Do the charges −1, −1.05 and 0.95 bind at masses 1, 0.8 and 1?

In the 3D continuum (ħ = 1), three particles with masses 1, 0.8 and 1 and charges −1, −1.05 and 0.95 have
H = p₁²/2 + 5p₂²/8 + p₃²/2 + 1.05/r₁₂ − 0.95/r₁₃ − 0.9975/r₂₃.
E is the bottom of the spectrum at zero total momentum, with no exchange symmetry imposed.

Final and intermediate bounds are rounded outwards (lower ones down, upper ones up), with their coefficients rounded in the safe direction. Percentages come from the printed numbers.

1. The threshold. The atom 13 has reduced mass 1/2 and energy −0.225625 and the atom 23 has reduced mass 4/9 and energy −0.2211125, so binding means E < −0.225625. Far away, particle 2 feels 0.0525/r, so any binding has to come from short distances.

2. One exponential. Any state's mean energy bounds E from above. Put r₁₂ = x + y, r₁₃ = x + z, r₂₃ = y + z, with volume r₁₂r₁₃r₂₃ dx dy dz. For the weight exp(−αx − βy − γz), let Π = αβγ. In units of 1/Π³, the overlap (the integral of 1) is 2(α + β + γ)(αβ + αγ + βγ) − 4Π, and the integral of 1/r₁₂ is 2α²β² + (α + β + γ)Π. By parts, ψ = e^(−F) has ⟨p²⟩ = ⟨∇²F⟩/2. Between two exponentials with exponents a, b and a′, b′ at a particle, its p² gives (a + b)(a′ + b′) − (ab′ + a′b)(1 − cos θ), with θ the angle there, and the integral of 1 − cos θ₁ is 4α²(β + γ). Take ψ = exp(−13r₁₃/2 − r₂₃/2).
ψ² has (α, β, γ) = (13, 1, 14), Π = 182 and overlap 2·28·209 − 4·182 = 10976. 1/r₁₂ gives 2·13² + 5096 = 5434, 1/r₁₃ gives 2·182² + 5096 = 71344 and 1/r₂₃ gives 2·14² + 5096 = 5488.
Then p₁² gives (13/2)·71344 = 463736, p₂² gives (1/2)·5488 = 2744 and p₃² gives (13/2)·71344 + (1/2)·5488 = 466480. The kinetic energy is (1/2)·463736 + (5/8)·2744 + (1/2)·466480 = 466823 and the net attraction is −1.05·5434 + 0.95·71344 + 0.9975·5488 = 67545.38.
Multiplying the exponents by λ gives ⟨H⟩ ≤ 42.5313λ² − 6.15391λ. At λ ≈ 0.07235, E ≤ −6.15391²/(4·42.5313) ≤ −0.22260. That is 1.3% above −0.225625.

3. Two exponentials. Take ψ = φ + 0.9χ, with φ = exp(−4r₁₃ − 11r₂₃) and χ = exp(−13r₁₃ − r₂₃).
φ² has (α, β, γ) = (8, 22, 30), Π = 5280 and overlap 2·60·1076 − 4·5280 = 108000. 1/r₁₂ gives 2·176² + 316800 = 378752, 1/r₁₃ gives 2·240² + 316800 = 432000 and 1/r₂₃ gives 2·660² + 316800 = 1188000.
Then p₁² gives 4·432000 = 1728000, p₂² gives 11·1188000 = 13068000 and p₃² gives 4·432000 + 11·1188000 = 14796000. The kinetic energy is (1/2)·1728000 + (5/8)·13068000 + (1/2)·14796000 = 16429500 and the net attraction is −1.05·378752 + 0.95·432000 + 0.9975·1188000 = 1197740.4.
φχ has (α, β, γ) = (17, 12, 29), Π = 5916 and overlap 2·58·1045 − 4·5916 = 97556. 1/r₁₂ gives 2·204² + 343128 = 426360, 1/r₁₃ gives 2·493² + 343128 = 829226 and 1/r₂₃ gives 2·348² + 343128 = 585336. The three 1 − cos θ give 47396, 26496 and 97556.
Then p₁² gives 52·97556 = 5072912, p₂² gives 11·97556 = 1073116 and p₃² gives 210·97556 − 147·97556 = 6146028. The kinetic energy is (1/2)·5072912 + (5/8)·1073116 + (1/2)·6146028 = 12560335/2 and the net attraction is −1.05·426360 + 0.95·829226 + 0.9975·585336 = 923959.36.
χ² has (α, β, γ) = (26, 2, 28), Π = 1456 and overlap 2·56·836 − 4·1456 = 87808. 1/r₁₂ gives 2·52² + 81536 = 86944, 1/r₁₃ gives 2·728² + 81536 = 1141504 and 1/r₂₃ gives 2·56² + 81536 = 87808.
Then p₁² gives 13·1141504 = 14839552, p₂² gives 87808 and p₃² gives 13·1141504 + 87808 = 14927360. The kinetic energy is (1/2)·14839552 + (5/8)·87808 + (1/2)·14927360 = 14938336 and the net attraction is −1.05·86944 + 0.95·1141504 + 0.9975·87808 = 1080726.08.
Relative to φ², the other two have the weights 1.8·(440/493)³ ≈ 1.279646 and 0.81·(330/91)³ ≈ 38.62804. The sums are about 3624690 for the norm, 601505000 for the kinetic energy and 44126400 for the attraction.
Multiplying the exponents by λ gives ⟨H⟩ ≤ 165.947λ² − 12.1738λ. At λ ≈ 0.03668, E ≤ −12.1738²/(4·165.947) ≤ −0.22326.

Result: E ≤ −0.225625, the threshold itself. The trial states reach only −0.22326, so they fail to prove binding. Their failure doesn't prove its absence.

Second case. Three particles with masses 1, 0.8 and 1 and charges −1, −1.05 and 1 have
H = p₁²/2 + 5p₂²/8 + p₃²/2 + 1.05/r₁₂ − 1/r₁₃ − 1.05/r₂₃.

1. The threshold. The atom 13 has reduced mass 1/2 and energy −1/4 and the atom 23 has reduced mass 4/9 and energy −0.245, so binding means E < −1/4.

2. One exponential. Take ψ = exp(−13r₁₃/2 − r₂₃/2).
ψ² has (α, β, γ) = (13, 1, 14), Π = 182 and overlap 2·28·209 − 4·182 = 10976. 1/r₁₂ gives 2·13² + 5096 = 5434, 1/r₁₃ gives 2·182² + 5096 = 71344 and 1/r₂₃ gives 2·14² + 5096 = 5488.
Then p₁² gives (13/2)·71344 = 463736, p₂² gives (1/2)·5488 = 2744 and p₃² gives (13/2)·71344 + (1/2)·5488 = 466480. The kinetic energy is (1/2)·463736 + (5/8)·2744 + (1/2)·466480 = 466823 and the net attraction is −1.05·5434 + 71344 + 1.05·5488 = 71400.7.
Multiplying the exponents by λ gives ⟨H⟩ ≤ 42.5313λ² − 6.50516λ. At λ ≈ 0.07647, E ≤ −6.50516²/(4·42.5313) ≤ −0.24874. That is 0.50% above −1/4.

3. Two exponentials. Take ψ = φ + 2χ/3, with φ = exp(−2r₁₃ − 6r₂₃) and χ = exp(−6r₁₃ − r₂₃).
φ² has (α, β, γ) = (4, 12, 16), Π = 768 and overlap 2·32·304 − 4·768 = 16384. 1/r₁₂ gives 2·48² + 24576 = 29184, 1/r₁₃ gives 2·64² + 24576 = 32768 and 1/r₂₃ gives 2·192² + 24576 = 98304.
Then p₁² gives 2·32768 = 65536, p₂² gives 6·98304 = 589824 and p₃² gives 2·32768 + 6·98304 = 655360. The kinetic energy is (1/2)·65536 + (5/8)·589824 + (1/2)·655360 = 729088 and the net attraction is −1.05·29184 + 32768 + 1.05·98304 = 105344.
φχ has (α, β, γ) = (8, 7, 15), Π = 840 and overlap 2·30·281 − 4·840 = 13500. 1/r₁₂ gives 2·56² + 25200 = 31472, 1/r₁₃ gives 2·120² + 25200 = 54000 and 1/r₂₃ gives 2·105² + 25200 = 47250. The three 1 − cos θ give 5632, 4508 and 13500.
Then p₁² gives 12·13500 = 162000, p₂² gives 6·13500 = 81000 and p₃² gives 56·13500 − 38·13500 = 243000. The kinetic energy is (1/2)·162000 + (5/8)·81000 + (1/2)·243000 = 253125 and the net attraction is −1.05·31472 + 54000 + 1.05·47250 = 70566.9.
χ² has (α, β, γ) = (12, 2, 14), Π = 336 and overlap 2·28·220 − 4·336 = 10976. 1/r₁₂ gives 2·24² + 9408 = 10560, 1/r₁₃ gives 2·168² + 9408 = 65856 and 1/r₂₃ gives 2·28² + 9408 = 10976.
Then p₁² gives 6·65856 = 395136, p₂² gives 10976 and p₃² gives 6·65856 + 10976 = 406112. The kinetic energy is (1/2)·395136 + (5/8)·10976 + (1/2)·406112 = 407484 and the net attraction is −1.05·10560 + 65856 + 1.05·10976 = 66292.8.
Relative to φ², the other two have the weights (4/3)·(32/35)³ ≈ 1.0190243 and (4/9)·(16/7)³ ≈ 5.3074182. The sums are about 88395.1 for the norm, 3149720 for the kinetic energy and 529097 for the attraction.
Multiplying the exponents by λ gives ⟨H⟩ ≤ 35.6323λ² − 5.98559λ. At λ ≈ 0.08399, E ≤ −5.98559²/(4·35.6323) ≤ −0.25136.

Result: E ≤ −0.25136. The system is bound by at least 0.25136 − 1/4 = 0.00136, or about 0.54% of the atom's binding energy, which step 2's state missed. A large basis gives −0.25609 (uncertified), so the proof finds about 22% of the binding.
Step 3's state has ⟨1/r₁₂⟩ ≤ 0.112, ⟨1/r₁₃⟩ ≈ 0.416 and ⟨1/r₂₃⟩ ≈ 0.195. So it stays below −1/4 while the coefficient of 1/r₁₂ is under 1.05 + 0.00136/0.112 ≥ 1.062.